A ring of 21 squares around 1/10 of a flux quantum

A B · · · · ·
C D E F G · ·
H ○ ○ ○ I J ·
K L M N O P ·
Q R · · S T U

A flux f = 1/10 threads the hole ○, and the lettered unit squares are field-free, with Neumann walls. Bound the lowest eigenvalue λ₁ of the continuum magnetic Laplacian.

Bounds, including those on the difference between two levels, are rounded outwards (lower ones down, upper ones up). Gaps and that difference come from the printed bounds.

For an upper bound, let ψ have constant modulus, and let its phase change only across the strips from the hole to the outside: E, F, H, M and N of length 1; BD, IJ and LR of length 2. They add like resistors, to Σ1/length = 13/2, so λ₁ ≤ (π/5)²/(21×13/2) ≤ 0.00290.

From below, split ψ into its means on the squares and a remainder, which costs at least π². That gives 1/λ₁ ≤ 1/a + 1/π², where a is the lowest level of the squares' graph Laplacian, with the phase π/5 on KL and QR. Less 0.00166, that matrix has these Gaussian pivots:

square | neighbours | diagonal | pivot
A | B C | 1.99834 | 1.998
B | A D | 1.99834 | 1.498
C | A D H | 2.99834 | 2.331
D | B C E | 2.99834 | 1.567
E | D F | 1.99834 | 1.360
F | E G | 1.99834 | 1.263
G | F I | 1.99834 | 1.207
H | C K | 1.99834 | 1.168
I | G J O | 2.99834 | 2.143
J | I P | 1.99834 | 1.532
K | H L Q | 2.99834 | 2.128
L | K M R | 2.99834 | 2.528
M | L N | 1.99834 | 1.603
N | M O | 1.99834 | 1.374
O | I N P S | 3.99834 | 2.644
P | J O T | 2.99834 | 1.695
Q | K R | 1.99834 | 1.398
R | L Q | 1.99834 | 0.289
S | O T | 1.99834 | 1.365
T | P S U | 2.99834 | 1.002
U | T | 0.99834 | 0.00020

All 21 are positive, so a > 0.00166 and λ₁ ≥ 0.00165. On Crouzeix–Raviart triangles of diameter h:

h | edges | Liu's bound | linear Ritz | gap/Ritz | time
1 | 143 | 0.00180 | 0.00221 | 19% | 10 ms
1/2 | 538 | 0.00191 | 0.00208 | 8.2% | 30 ms
1/4 | 2084 | 0.001961 | 0.002027 | 3.3% | 50 ms
1/8 | 8200 | 0.001980 | 0.002007 | 1.3% | 0.2 s

Given Liu's bound on a higher level, Lehmann–Goerisch with quartic elements encloses two.

f | graph bound | given | λ₁ | λ₂ | strips' bound
1/10 | 0.00165 | λ₃ ≥ 0.239 | 0.001993 to 0.001994 | 0.1243 to 0.1244 | 2π²/6825 ≤ 0.00290
1/5 | 0.00662 | λ₃ ≥ 0.251 | 0.007912 to 0.007913 | 0.1082 to 0.1083 | 8π²/6825 ≤ 0.0116
3/10 | 0.0146 | λ₃ ≥ 0.264 | 0.01755 to 0.01756 | 0.08840 to 0.08841 | 6π²/2275 ≤ 0.0261
2/5 | 0.0253 | λ₃ ≥ 0.272 | 0.03034 to 0.03035 | 0.06855 to 0.06856 | 32π²/6825 ≤ 0.0463
9/20 | 0.0311 | λ₃ ≥ 0.275 | 0.03718 to 0.03720 | 0.05984 to 0.05985 | 27π²/4550 ≤ 0.0586
1/2 | 0.0346 | λ₃ ≥ 0.276 | 0.04126 to 0.04127 | 0.05514 to 0.05515 | 2π²/273 ≤ 0.0724

At f = 1/2 they avoid crossing by 0.0138 to 0.0139, and the lower quartic state has these probabilities, in percent and uncertified:

<0.1  0.1    ·    ·    ·    ·    ·
<0.1  0.2  1.2  3.4  5.6    ·    ·
 0.7    ○    ○    ○  7.5  8.6    ·
 2.0  3.2  5.1  7.2  8.7  9.5    ·
 2.8  3.2    ·    ·  9.7 10.3 11.0